Interstitial ordering on the hexagonal lattice of chains, with V₁, V₂, V₃, V₄ and V₅

The infinite hexagonal lattice of chains consists of the integer points (x, y, z), with metric R² = 3x² + 3xy + 3y² + 2z². Each site has an occupation n = 0 or 1, and H = Σ V nᵢnⱼ, counting each pair once, with couplings labelled by symmetry class. The particles model guest atoms in the octahedral holes of an hcp metal, ignoring any lower symmetry of the host.

class | R² | example | pairs per site
1 | 2 | (0,0,0) to (0,0,1) | 1
2 | 3 | (0,0,0) to (1,0,0) | 3
3 | 5 | (0,0,0) to (1,0,1) | 6
4 | 8 | (0,0,0) to (0,0,2) | 1
5 | 9 | (0,0,0) to (1,1,0) | 3

Bound the least energy per site E₀ at each filling θ from 0 to 1/2, for (V₁, V₂, V₃, V₄, V₅) = (−20, 15, 8, −3, 2), (10, −2, 1, 2, 2), (4, 1, 1, 1, −1), (12, 2, 2, −4, −1), (20, −6, 6, 14, 5) and (−8, 2, 4, 8, −5).

With spatial averages θ = ⟨n⟩ and P = ⟨nᵢnⱼ⟩, the energy per site is E = V₁P₁ + 3V₂P₂ + 6V₃P₃ + V₄P₄ + 3V₅P₅. An inequality that holds in every state of a small cluster can be averaged over all the cluster's symmetry images. That makes it a linear constraint on these moments in any configuration, periodic or not. Below, a, b, c, … are the values on a cluster's sites, in order, and brackets give the classes of their pairs. Coexisting domains of two structures attain the chord between their points (θ, E). Kanamori's method proves a chord to be E₀ by writing E minus the chord as a sum of nonnegative terms.

For (−20, 15, 8, −3, 2), E = −20P₁ + 45P₂ + 48P₃ − 3P₄ + 6P₅. A search of periodic cells suggests these structures, with moments (θ, P₁, P₂, P₃, P₄, P₅):
I: the empty lattice; (0, 0, 0, 0, 0, 0); E = 0
II: particles only at (0,0,0), with periods (0,0,1), (2,0,0), (0,2,0) (4-site cell); (1/4, 1/4, 0, 0, 1/4, 0); E = −23/4
III: particles only where x − y ≡ 0 mod 3 (3-site cell); (1/3, 1/3, 0, 0, 1/3, 1/3); E = −17/3
IV: particles only where y ≡ 0 mod 2 (2-site cell); (1/2, 1/2, 1/6, 1/6, 1/2, 1/6); E = 5

On the pair a (0,0,0), b (0,0,1) [in class 1], L₁ = ⟨b(1−a)⟩ = θ − P₁ ≥ 0.
On (0,0,0), (0,0,2) [in class 4], L₂ = ⟨b(1−a)⟩ = θ − P₄ ≥ 0.
Chord I–II is exact, as E + 23θ = 20L₁ + 3L₂ + 45P₂ + 48P₃ + 6P₅ ≥ 0.
On the rhombus a (0,0,0), b (1,0,0), c (0,1,0), d (1,1,0) [ab, ac, bc, bd, cd in class 2; ad in 5], the integer N = a+b+c+d has ⟨N⟩ = 4θ and ⟨N²⟩ = 4θ + 10P₂ + 2P₅, so (N−1)(N−2) ≥ 0 gives L₃ = 1 − 4θ + 5P₂ + P₅ ≥ 0.
Chord II–III is exact, as E − (θ − 6) = 20L₁ + 3L₂ + 6L₃ + 15P₂ + 48P₃ ≥ 0.
On (0,0,0), (1,0,0), (0,0,1) [ac in 1; ab in 2; bc in 3], (b+c−a)(b+c−a−1) ≥ 0 gives L₄ = θ − P₁ − P₂ + P₃ ≥ 0.
On (0,0,0), (0,1,0), (1,0,1) [ab in 2; ac, bc in 3], (a+b+c−1)(a+b+c−2) ≥ 0 gives L₅ = 1 − 3θ + P₂ + 2P₃ ≥ 0.
Chord III–IV is exact, as E − (64θ − 27) = 14L₁ + 3L₂ + 6L₃ + 6L₄ + 21L₅ ≥ 0.

So at chemical potential μ the ground state has θ = 1/4 for −23 < μ < 1 and θ = 1/3 for 1 < μ < 64. A linear program at fixed θ also bounds E₀, starting from the range that the one-site moment leaves each term alone (Fréchet's inequalities). The table gives its bound at the θ of II, III and IV as larger clusters are admitted, and the worst gap there, relative to the 127/9 by which III beats a random arrangement with the same θ, which has E = 76/9.

θ | 1/4 | 1/3 | 1/2 | gap
each term alone (Fréchet) | −23/4 | −23/3 | −23/2 | 117%
plus L on ≤ 3 sites | −23/4 | −23/3 | 1/2 | 32%
plus L on ≤ 4 sites | −23/4 | −17/3 | 5 | 0

For (10, −2, 1, 2, 2), E = 10P₁ − 6P₂ + 6P₃ + 2P₄ + 6P₅. The candidates are:
I: θ = 0, E = 0
V: particles only at (0,0,0), (0,1,0), with periods (1,0,0), (1,−2,2), (−1,2,2) (8-site cell); (1/4, 0, 1/6, 0, 0, 1/12); E = −1/2
VI: particles only where y − 2z ≡ 0, 1 mod 6 (6-site cell); (1/3, 0, 2/9, 1/18, 0, 1/9); E = −1/3
VII: particles only where 2y − z ≡ 0, 2 mod 5 (5-site cell); (2/5, 0, 4/15, 1/15, 1/5, 2/15); E = 0
VIII: particles only where z ≡ 0 mod 2 (2-site cell); (1/2, 0, 1/2, 0, 1/2, 1/2); E = 1

On the centred triangle a (1,−1,0), b (−1,0,0), c (0,0,0), d (0,1,0) [ac, bc, cd in 2; ab, ad, bd in 5], N = a+b−c+d has ⟨N⟩ = 2θ and ⟨N²⟩ = 4θ − 6P₂ + 6P₅, so N(N−1) ≥ 0 gives L₆ = θ − 3P₂ + 3P₅ ≥ 0.
Chord I–V is exact, as E + 2θ = 2L₆ + 10P₁ + 6P₃ + 2P₄ ≥ 0.
On (0,0,0), (1,0,0), (1,1,0) [ab, bc in 2; ac in 5], (a−b+c)(a−b+c−1) ≥ 0 gives L₇ = θ − 2P₂ + P₅ ≥ 0.
On a (0,0,−1), b (1,−1,0), c (−1,0,0), d (0,1,0), e (0,0,1) [ab, ac, ad, be, ce, de in 3; ae in 4; bc, bd, cd in 5], N = a+b+c+d+e has ⟨N⟩ = 5θ and ⟨N²⟩ = 5θ + 12P₃ + 2P₄ + 6P₅, so (N−1)(N−2) ≥ 0 gives L₈ = 1 − 5θ + 6P₃ + P₄ + 3P₅ ≥ 0.
Chord V–VI is exact, as E − (2θ − 1) = 3L₇ + L₈ + 10P₁ + P₄ ≥ 0.
On (0,0,0), (0,0,1), (0,0,2) [ab, bc in 1; ac in 4], (a+b+c−1)(a+b+c−2) ≥ 0 gives L₉ = 1 − 3θ + 2P₁ + P₄ ≥ 0.
Chord VI–VII is exact, as E − (5θ − 2) = 3L₇ + L₈ + L₉ + 8P₁ ≥ 0.
On a (1,−1,0), b (−1,0,0), c (0,0,0), d (0,1,0), e (0,0,1) [ce in 1; ac, bc, cd in 2; ae, be, de in 3; ab, ad, bd in 5], N = a+b−c+d+e has ⟨N⟩ = 3θ and ⟨N²⟩ = 5θ − 2P₁ − 6P₂ + 6P₃ + 6P₅, so (N−1)(N−2) ≥ 0 gives L₁₀ = 1 − 2θ − P₁ − 3P₂ + 3P₃ + 3P₅ ≥ 0.
Chord VII–VIII is exact, as E − (10θ − 4) = 2L₉ + 2L₁₀ + 8P₁ ≥ 0.
So θ = 1/4 for −2 < μ < 2, θ = 1/3 for 2 < μ < 5 and θ = 2/5 for 5 < μ < 10. At θ = 1/2 the linear program's bound, with Fréchet's inequalities always kept, drops from 1 to 0 without L₉ and 1/2 without L₁₀. No other single L matters there.

For (4, 1, 1, 1, −1), E = 4P₁ + 3P₂ + 6P₃ + P₄ − 3P₅. The candidates are:
I: θ = 0, E = 0
IX: particles only where 2x − 2y − z ≡ 0 mod 6 (6-site cell); (1/6, 0, 0, 0, 0, 1/6); E = −1/2
X: particles only where 4x − 4y + 3z ≡ 0, 2, 4 mod 12 (12-site cell); (1/4, 0, 1/12, 0, 0, 1/4); E = −1/2
XI: particles only where 2x − 2y − z ≡ 0, 2 mod 6 (6-site cell); (1/3, 0, 1/6, 0, 1/6, 1/3); E = −1/3
VIII: θ = 1/2, E = 1/2

On (0,0,0), (1,1,0) [in class 5], L₁₁ = ⟨b(1−a)⟩ = θ − P₅ ≥ 0.
Chord I–IX is exact, as E + 3θ = 3L₁₁ + 4P₁ + 3P₂ + 6P₃ + P₄ ≥ 0.
On a (0,0,0), b (1,0,0), c (0,1,0), d (0,0,1), e (1,0,1), f (0,1,1) [ad, be, cf in 1; ab, ac, bc, de, df, ef in 2; ae, af, bd, bf, cd, ce in 3], N = a+b+c+d+e+f has ⟨N⟩ = 6θ and ⟨N²⟩ = 6θ + 6P₁ + 12P₂ + 12P₃, so (N−1)(N−2) ≥ 0 gives L₁₂ = 1 − 6θ + 3P₁ + 6P₂ + 6P₃ ≥ 0.
Chord IX–X is exact, as E + 1/2 = 3L₁₁ + (1/2)L₁₂ + (5/2)P₁ + 3P₃ + P₄ ≥ 0.
On a (0,0,−1), b (0,0,0), c (1,0,0), d (0,1,0), e (0,0,1) [ab, be in 1; bc, bd, cd in 2; ac, ad, ce, de in 3; ae in 4], N = a+b+c+d+e has ⟨N⟩ = 5θ and ⟨N²⟩ = 5θ + 4P₁ + 6P₂ + 8P₃ + 2P₄, so (N−1)(N−2) ≥ 0 gives L₁₃ = 1 − 5θ + 2P₁ + 3P₂ + 4P₃ + P₄ ≥ 0.
Chord X–XI is exact, as E − (2θ − 1) = 3L₁₁ + L₁₃ + 2P₁ + 2P₃ ≥ 0.
On the tetrahedron a (0,0,−1), b (1,0,0), c (0,1,0), d (0,0,1) [bc in 2; ab, ac, bd, cd in 3; ad in 4], N = a+b+c+d has ⟨N⟩ = 4θ and ⟨N²⟩ = 4θ + 2P₂ + 8P₃ + 2P₄, so (N−1)(N−2) ≥ 0 gives L₁₄ = 1 − 4θ + P₂ + 4P₃ + P₄ ≥ 0.
On the rectangle a (0,0,0), b (1,0,0), c (0,0,1), d (1,0,1) [ac, bd in 1; ab, cd in 2; ad, bc in 3], N = a+b+c+d has ⟨N⟩ = 4θ and ⟨N²⟩ = 4θ + 4P₁ + 4P₂ + 4P₃, so (N−1)(N−2) ≥ 0 gives L₁₅ = 1 − 4θ + 2P₁ + 2P₂ + 2P₃ ≥ 0.
Chord XI–VIII is exact, as E − (5θ − 2) = 3L₁₁ + L₁₄ + L₁₅ + 2P₁ ≥ 0.
So θ = 1/6 for −3 < μ < 0, θ = 1/4 for 0 < μ < 2 and θ = 1/3 for 2 < μ < 5.

For (12, 2, 2, −4, −1), E = 12P₁ + 6P₂ + 12P₃ − 4P₄ − 3P₅. The candidates are:
I: θ = 0, E = 0
XII: particles only where 2x − 2y + 3z ≡ 0 mod 6 (6-site cell); (1/6, 0, 0, 0, 1/6, 1/6); E = −7/6
XIII: particles only where 2x − 2y + 3z ≡ 0, 2 mod 6 (6-site cell); (1/3, 0, 1/6, 0, 1/3, 1/3); E = −4/3
VIII: θ = 1/2, E = −1/2

Chord I–XII is exact, as E + 7θ = 4L₂ + 3L₁₁ + 12P₁ + 6P₂ + 12P₃ ≥ 0.
Chord XII–XIII is exact, as E − (−θ − 1) = 4L₂ + 3L₁₁ + L₁₂ + 9P₁ + 6P₃ ≥ 0.
Chord XIII–VIII is exact, as E − (5θ − 3) = 4L₂ + 3L₁₁ + 3L₁₅ + 6P₁ + 6P₃ ≥ 0.
So θ = 1/6 for −7 < μ < −1 and θ = 1/3 for −1 < μ < 5.

For (20, −6, 6, 14, 5), E = 20P₁ − 18P₂ + 36P₃ + 14P₄ + 15P₅. The candidates are:
I: θ = 0, E = 0
V: θ = 1/4, E = −7/4
XIV: particles only where z ≡ 0 mod 3 (3-site cell); (1/3, 0, 1/3, 0, 0, 1/3); E = −1
VIII: θ = 1/2, E = 11/2

Chord I–V is exact, as E + 7θ = 4L₆ + 3L₇ + 20P₁ + 36P₃ + 14P₄ ≥ 0.
On a (0,0,−1), b (1,−1,0), c (−1,0,0), d (0,0,0), e (0,1,0), f (0,0,1) [ad, df in 1; bd, cd, de in 2; ab, ac, ae, bf, cf, ef in 3; af in 4; bc, be, ce in 5], N = a+b+c−d+e+f has ⟨N⟩ = 4θ and ⟨N²⟩ = 6θ − 4P₁ − 6P₂ + 12P₃ + 2P₄ + 6P₅, so (N−1)(N−2) ≥ 0 gives L₁₆ = 1 − 3θ − 2P₁ − 3P₂ + 6P₃ + P₄ + 3P₅ ≥ 0.
Chord V–XIV is exact, as E − (9θ − 4) = 3L₇ + 4L₁₆ + 28P₁ + 12P₃ + 10P₄ ≥ 0.
Chord XIV–VIII is exact, as E − (39θ − 14) = 3L₇ + 10L₉ + 4L₁₆ + 8P₁ + 12P₃ ≥ 0.
So θ = 1/4 for −7 < μ < 9 and θ = 1/3 for 9 < μ < 39. At θ = 1/2 the linear program's bound drops from 11/2 to 5/2 without L₉. No other single L matters there.

For (−8, 2, 4, 8, −5), E = −8P₁ + 6P₂ + 24P₃ + 8P₄ − 15P₅. The candidates are:
I: θ = 0, E = 0
XV: particles only where 3x − 3y − z ≡ 0, 1 mod 9 (9-site cell); (2/9, 1/9, 0, 0, 0, 2/9); E = −38/9
III: θ = 1/3, E = −5
XVI: particles only where 2x − 2y − z ≡ 0, 1, 2 mod 6 (6-site cell); (1/2, 1/3, 1/6, 1/6, 1/6, 1/2); E = −23/6

On the sites of L₉, (a−b+c)(a−b+c−1) ≥ 0 gives L₁₇ = θ − 2P₁ + P₄ ≥ 0.
Chord I–XV is exact, as E + 19θ = 15L₁₁ + 4L₁₇ + 6P₂ + 24P₃ + 4P₄ ≥ 0.
On a (0,0,−1), b (0,0,0), c (1,0,0), d (0,0,1) [ab, bd in 1; bc in 2; ac, cd in 3; ad in 4], N = a−b+c+d has ⟨N⟩ = 2θ and ⟨N²⟩ = 4θ − 4P₁ − 2P₂ + 4P₃ + 2P₄, so N(N−1) ≥ 0 gives L₁₈ = θ − 2P₁ − P₂ + 2P₃ + P₄ ≥ 0.
On a (0,0,0), b (1,0,0), c (0,1,0), d (0,0,1), e (1,0,1), f (0,1,1), g (0,0,2), k (1,0,2), add these lines, whose means follow the arrows:
  −(g + k) − 2(a + b + f) → −8θ
  −(dg + ek) → −2P₁
  2(ab + gk) + ac + bc → 6P₂
  2(af + bf + fg + fk) + ae + bd + cd + ce → 12P₃
  2(ag + bk) → 4P₄
  ak + bg − (cg + ck) → 0, in a further class 6, with R² = 11
Over 2⁸ states the least sum is −2, so L₁₉ = 1 − 4θ − P₁ + 3P₂ + 6P₃ + 2P₄ ≥ 0.
Chord XV–III is exact, as E − (−7θ − 8/3) = 15L₁₁ + (2/3)L₁₇ + 2L₁₈ + (8/3)L₁₉ + 4P₃ ≥ 0.
On the sites of L₁₃, N = a−b+c+d+e has ⟨N⟩ = 3θ and ⟨N²⟩ = 5θ − 4P₁ − 2P₂ + 8P₃ + 2P₄, so (N−1)(N−2) ≥ 0 gives L₂₀ = 1 − 2θ − 2P₁ − P₂ + 4P₃ + P₄ ≥ 0.
Chord III–XVI is exact, as E − (7θ − 22/3) = (8/3)L₅ + 15L₁₁ + 4L₁₄ + (10/3)L₁₇ + (2/3)L₂₀ ≥ 0.
So θ = 2/9 for −19 < μ < −7 and θ = 1/3 for −7 < μ < 7. At θ = 1/2 the linear program's bound drops from −23/6 to −41/10 without L₅, −9/2 without L₁₄, −47/10 without L₁₇ and −4 without L₂₀. No other single L matters there.

The searches whose results were kept took 0.2 s, with candidate clusters and inequalities already listed.